Ising model on the hcp lattice, with J₁, J₁′, J₃ and h

The infinite hcp lattice consists of the integer points (x, y, z) with x − y ≡ 0 mod 3 for even z and x − y ≡ 1 mod 3 for odd z, with metric R² = x² + xy + y² + 2z². Each site has a spin σ = ±1, and H = Σ J σᵢσⱼ − Σ h σᵢ, counting each pair once, with couplings labelled by symmetry class.

class | R² | example | pairs per site
1 | 3 | (0,0,0) to (1,1,0), Δz = 0 | 3
1′ | 3 | (0,0,0) to (1,0,1), Δz = ±1 | 3
3 | 8 | (0,0,0) to (0,0,2) | 1

Bound the ground-state energy per site, E₀, for (J₁, J₁′, J₃, h) = (3, 3, −2, 13), (3, 2, −2, 1), (4, −2, −1, 2), (5, −1, −1, 4), (5, 3, 1, 46), (4, 1, 1, 2), (3, −1, 1, 2), (2, 1, 2, 1) and (−6, 1, 3, 8).

With spatial averages M = ⟨σ⟩ and C = ⟨σᵢσⱼ⟩, the energy per site is E = 3J₁C₁ + 3J₁′C₁′ + J₃C₃ − hM. An inequality that holds in every state of a small cluster can be averaged over all the cluster's symmetry images. That makes it a linear constraint on these moments in any configuration, periodic or not. Below, a, b, c, … are the values on a cluster's sites, in order, and brackets give the classes of their pairs. Each step adds a constraint that the last optimum violates, and minimizes E again. The steps were picked from a wider search, with the final certificate known.

For (3, 3, −2, 13), E = −13M + 9C₁ + 9C₁′ − 2C₃. Term by term, E ≥ −33 at the moments (M, C₁, C₁′, C₃) = (1, −1, −1, 1).
On the pair a (0,0,0), b (1,0,1) [in class 1′], L₁ = ⟨(1−a)(1−b)⟩ = 1 − 2M + C₁′ ≥ 0. It was −2 at the last optimum; now linear programming gives E ≥ −20 at (0, −1, −1, 1).
On the equilateral triangle a (0,0,0), b (1,1,0), c (1,0,1) [ab in class 1; ac, bc in 1′], ⟨(a+b+c)²⟩ = 3 + 2C₁ + 4C₁′ ≥ 1, as the sum is odd, so L₂ = 1 + C₁ + 2C₁′ ≥ 0. It was −2; now E ≥ −35/2 at (1/2, −1, 0, 1).
On (0,0,0), (1,1,0) [in class 1], L₃ = ⟨(1−a)(1−b)⟩ = 1 − 2M + C₁ ≥ 0. It was −1; now E ≥ −37/3 at (1/3, −1/3, −1/3, 1).
On the regular tetrahedron a (2,−1,0), b (0,0,0), c (1,1,0), d (1,0,1) [ab, ac, bc in 1; ad, bd, cd in 1′], ⟨(a+b+c+d−1)²⟩ = 5 − 8M + 6C₁ + 6C₁′ ≥ 1, so L₄ = 2 − 4M + 3C₁ + 3C₁′ ≥ 0. It was −4/3; now E ≥ −17/2 at (1/2, 0, 0, 1).
The certificate is E + 17/2 = (3/8)L₁ + (3/8)L₃ + (23/8)L₄ + 2(1 − C₃), in which no term is negative. From above, a search of periodic cells suggests σ = −1 only at (0,0,0), (0,2,1), with periods (0,0,2), (2,2,0), (−2,4,0) (8-site cell, D0₁₉ order). Per cell 12 of 24, 12 of 24 and 0 of 8 pairs are antiparallel, which matches the optimum, so E₀ = −17/2.
Relative to the ordering energy (a uniformly random configuration’s energy minus this one’s), 17/2, the gap went 288%, 135%, 106%, 45%, 0, and dropping one constraint reopens it to 5.9% (L₁), 5.9% (L₃) or 45% (L₄). For general couplings the multipliers are (6J₁′ + 3h − 18J₁)/8 on L₁, (6J₁ − 18J₁′ + 3h)/8 on L₃, (6J₁ + 6J₁′ − h)/8 on L₄ and −J₃ on (1 − C₃). Varying h alone, the proof holds for 12 ≤ h ≤ 36. Below 12 the structure is beaten by σ = −1 only where x + y ≡ 0 mod 2 (4-site cell, B19 order), with moments (0, −1/3, −1/3, 1). Above 36 it is beaten by σ = +1 everywhere, with moments (1, 1, 1, 1).

For (3, 2, −2, 1), E = −M + 9C₁ + 6C₁′ − 2C₃. With L₁ to L₄, E ≥ −43/4 at (−1/4, −1, 0, 1).
On (0,0,0), (1,1,0), (−1,2,0) [all pairs in class 1], (a+b+c)² ≥ 1 gives L₅ = 1 + 3C₁ ≥ 0. It was −2; now E ≥ −7 at (0, −1/3, −1/3, 1).
The certificate is E + 7 = (21/8)L₂ + (1/4)L₄ + (15/8)L₅ + 2(1 − C₃). Take σ = −1 only where x + y ≡ 0 mod 2 (4-site cell, B19 order). Per cell 8 of 12, 8 of 12 and 0 of 4 pairs are antiparallel, which matches the optimum, so E₀ = −7.
Relative to the ordering energy, 7, the gap went 54%, 0, and dropping one constraint reopens it to 50% (L₂), 4.8% (L₄) or 54% (L₅). For general couplings the multipliers are (12J₁′ − 3h)/8 on L₂, h/4 on L₄, (8J₁ − 4J₁′ − h)/8 on L₅ and −J₃ on (1 − C₃). Varying h alone, the proof holds for 0 ≤ h ≤ 8. Above 8 the structure is beaten by σ = −1 only where y ≡ 0 mod 3 (6-site cell), with moments (1/3, −1/3, 1/9, 1).

For (4, −2, −1, 2), E = −2M + 12C₁ − 6C₁′ − C₃. With L₁ to L₅, E ≥ −35/3 at (1/3, −1/3, 1, 1).
On the sites of L₂, (a+b−c)² ≥ 1 gives L₆ = 1 + C₁ − 2C₁′ ≥ 0. It was −4/3; now E ≥ −23/3 at (1/3, −1/3, 1/3, 1).
On the sites of L₄, ⟨(a+b+c−d−1)²⟩ = 5 − 4M + 6C₁ − 6C₁′ ≥ 1, so L₇ = 2 − 2M + 3C₁ − 3C₁′ ≥ 0. It was −2/3; now E ≥ −7 at (0, −1/3, 1/3, 1).
The certificate is E + 7 = (5/2)L₅ + (3/2)L₆ + L₇ + (1 − C₃). Take σ = −1 only where x + y + z ≡ 0 mod 2 (4-site cell). Per cell 8 of 12, 4 of 12 and 0 of 4 pairs are antiparallel, which matches the optimum, so E₀ = −7.
Relative to the ordering energy, 7, the gap went 67%, 9.5%, 0, and dropping one constraint reopens it to 71% (L₅), 29% (L₆) or 9.5% (L₇). As M = (1/4)L₅ + (3/4)L₆ − (1/2)L₇, any configuration within ε of E₀ has −(1/2)ε ≤ M ≤ (1/2)ε.

For (5, −1, −1, 4), E = −4M + 15C₁ − 3C₁′ − C₃. With L₁ to L₇, E ≥ −23/3 at (1/3, −1/3, 1/9, 1).
The certificate is E + 23/3 = (1/3)L₄ + (10/3)L₅ + (4/3)L₇ + (1 − C₃). Take σ = −1 only where y ≡ 0 mod 3 (6-site cell). Per cell 12 of 18, 8 of 18 and 0 of 6 pairs are antiparallel, which matches the optimum, so E₀ = −23/3.
Relative to the ordering energy, 23/3, dropping one constraint reopens the gap to 83% (L₅) or 8.7% (L₇). Dropping just L₄ costs nothing. The simpler choice of σ = −1 only where x + y + z ≡ 0 mod 2 (4-site cell) has moments (0, −1/3, 1/3, 1), so the certificate's nonzero term is L₄ = 2, and it lies (1/3)·2 = 2/3 above the lower bound.

For (5, 3, 1, 46), E = −46M + 15C₁ + 9C₁′ + C₃. With L₁ to L₇, E ≥ −24 at (1/2, 0, 0, −1).
On (0,0,0), (0,0,2) [in class 3], L₈ = ⟨(1−a)(1−b)⟩ = 1 − 2M + C₃ ≥ 0. It was −1; now E ≥ −23 at (1/2, 0, 0, 0).
On the triangular bipyramid a (1,0,−1), b (2,−1,0), c (0,0,0), d (1,1,0), e (1,0,1) [bc, bd, cd in 1; ab, ac, ad, be, ce, de in 1′; ae in 3], ⟨(a+b+c+d+e−2)²⟩ = 9 − 20M + 6C₁ + 12C₁′ + 2C₃ ≥ 1, so L₉ = 4 − 10M + 3C₁ + 6C₁′ + C₃ ≥ 0. It was −1; now E ≥ −113/5 at (3/5, 1/5, 1/5, 1/5).
The certificate is E + 113/5 = (33/5)L₁ + (69/5)L₃ + (3/5)L₈ + (2/5)L₉. Take σ = −1 only where 2x − z ≡ 0 mod 5 (10-site cell). Per cell 12 of 30, 12 of 30 and 4 of 10 pairs are antiparallel, which matches the optimum, so E₀ = −113/5.
Relative to the ordering energy, 113/5, the gap went 6.2%, 1.8%, 0, and dropping one constraint reopens it to 19% (L₁), 14% (L₃), 4.0% (L₈) or 1.8% (L₉). As C₁ = 1/5 − (6/5)L₁ + (2/5)L₃ − (1/5)L₈ + (1/5)L₉, any configuration within ε of E₀ has 1/5 − (1/3)ε ≤ C₁ ≤ 1/5 + (1/2)ε.

For (4, 1, 1, 2), E = −2M + 12C₁ + 3C₁′ + C₃. With L₁ to L₉, E ≥ −6 at (0, −1/3, −1/3, −1).
On the tetrahedron a (1,0,−1), b (0,0,0), c (1,1,0), d (1,0,1) [bc in 1; ab, ac, bd, cd in 1′; ad in 3], ⟨(a+b+c+d−1)²⟩ = 5 − 8M + 2C₁ + 8C₁′ + 2C₃ ≥ 1, so L₁₀ = 2 − 4M + C₁ + 4C₁′ + C₃ ≥ 0. It was −2/3; now E ≥ −17/3 at (−1/6, −1/3, −1/3, −1).
On (0,0,0), (1,0,1), (0,0,2) [ab, bc in 1′; ac in 3], (a+b+c)² ≥ 1 gives L₁₁ = 1 + 2C₁′ + C₃ ≥ 0. It was −2/3; now E ≥ −16/3 at (1/9, −1/3, −1/9, −7/9).
On the sites of L₉, ⟨(a+b+c+d+e)²⟩ = 5 + 6C₁ + 12C₁′ + 2C₃ ≥ 1, so L₁₂ = 2 + 3C₁ + 6C₁′ + C₃ ≥ 0. It was −4/9; now E ≥ −26/5 at (1/5, −1/3, −1/15, −3/5).
The certificate is E + 26/5 = (1/5)L₄ + (17/5)L₅ + (3/5)L₈ + (2/5)L₁₂. Take σ = −1 only where 2x − z ≡ 0, 1 mod 5 (10-site cell). Per cell 20 of 30, 16 of 30 and 8 of 10 pairs are antiparallel, which matches the optimum, so E₀ = −26/5.
Relative to the ordering energy, 26/5, the gap went 15%, 9.0%, 2.6%, 0, and dropping one constraint reopens it to 92% (L₅), 2.6% (L₈) or 2.6% (L₁₂). Dropping just L₄ costs nothing. For general couplings the multipliers are (J₁′ − 2J₃ + h)/5 on L₄, (10J₁ − 6J₁′ + 2J₃ − h)/10 on L₅, (8J₃ + h − 4J₁′)/10 on L₈ and (4J₁′ + 2J₃ − h)/10 on L₁₂. Varying h alone, the proof holds for 1 ≤ h ≤ 6. Below 1 the structure is beaten by σ = −1 only where 2x + 2y + z ≡ 0, 1 mod 4 (4-site cell), with moments (0, −1/3, 0, −1). Above 6 it is beaten by σ = −1 only where x + z ≡ 0 mod 3 (6-site cell), with moments (1/3, −1/3, 1/9, −1/3).

For (3, −1, 1, 2), E = −2M + 9C₁ − 3C₁′ + C₃. With L₁ to L₁₂, E ≥ −5 at (0, −1/3, 1/3, −1).
On the sites of L₁₁, (a−b+c)² ≥ 1 gives L₁₃ = 1 − 2C₁′ + C₃ ≥ 0. It was −2/3; now E ≥ −23/5 at (1/5, −1/3, 1/5, −3/5).
On the sites of L₉, ⟨(b+c+d−a−e)²⟩ = 5 + 6C₁ − 12C₁′ + 2C₃ ≥ 1, so L₁₄ = 2 + 3C₁ − 6C₁′ + C₃ ≥ 0. It was −4/5; now E ≥ −13/3 at (1/3, −1/3, 1/9, −1/3).
The certificate is E + 13/3 = (1/2)L₃ + (7/3)L₅ + (1/2)L₈ + (1/2)L₁₄. Take σ = −1 only where x + z ≡ 0 mod 3 (6-site cell). Per cell 12 of 18, 8 of 18 and 4 of 6 pairs are antiparallel, which matches the optimum, so E₀ = −13/3.
Relative to the ordering energy, 13/3, the gap went 15%, 6.2%, 0, and dropping one constraint reopens it to 62% (L₅), 1.2% (L₈) or 6.2% (L₁₄). Dropping just L₃ costs nothing. The simpler choice of σ = −1 only where 2x + 2y + z ≡ 0, 1 mod 4 (4-site cell) has moments (0, −1/3, 0, −1), so the certificate's nonzero term is L₃ = 2/3, and it lies (1/2)·(2/3) = 1/3 above the lower bound.

For (2, 1, 2, 1), E = −M + 6C₁ + 3C₁′ + 2C₃. With L₁ to L₁₄, E ≥ −4 at (0, −1/3, 0, −1).
The certificate is E + 4 = (3/2)L₅ + (1/2)L₈ + (1/2)L₁₂ + (1 + C₃). Take σ = −1 only where 2x + 2y + z ≡ 0, 1 mod 4 (4-site cell). Per cell 8 of 12, 6 of 12 and 4 of 4 pairs are antiparallel, which matches the optimum, so E₀ = −4.
Relative to the ordering energy, 4, dropping one constraint reopens the gap to 4.2% (L₅) or 4.2% (L₈). Dropping just L₁₂ costs nothing. For general couplings the multipliers are (2J₁ − J₁′)/2 on L₅, h/2 on L₈, J₁′/2 on L₁₂ and (2J₃ − J₁′ − h)/2 on (1 + C₃). Varying J₁′ alone, the proof holds for 0 ≤ J₁′ ≤ 3. Above 3 the structure is beaten by σ = −1 only where 2x − z ≡ 0, 1 mod 5 (10-site cell), with moments (1/5, −1/3, −1/15, −3/5).

For (−6, 1, 3, 8), E = −8M − 18C₁ + 3C₁′ + 3C₃. With L₁ to L₁₄, E ≥ −68/3 at (1/3, 1, −1/3, −1/3).
The certificate is E + 68/3 = (5/3)L₁ + (7/3)L₈ + (2/3)L₁₁ + 18(1 − C₁). Take σ = −1 only where z ≡ 0 mod 3 (6-site cell). Per cell 0 of 18, 12 of 18 and 4 of 6 pairs are antiparallel, which matches the optimum, so E₀ = −68/3.
Relative to the ordering energy, 68/3, dropping one constraint reopens the gap to 0.59% (L₁) or 10% (L₈). Dropping just L₁₁ costs nothing. The simpler choice of σ = −1 only where z ≡ 0, 1 mod 4 (4-site cell) has moments (0, 1, 0, −1), so the certificate's nonzero term is L₁ = 1, and it lies (5/3)·1 = 5/3 above the lower bound.

The searches whose results were kept took 1 s.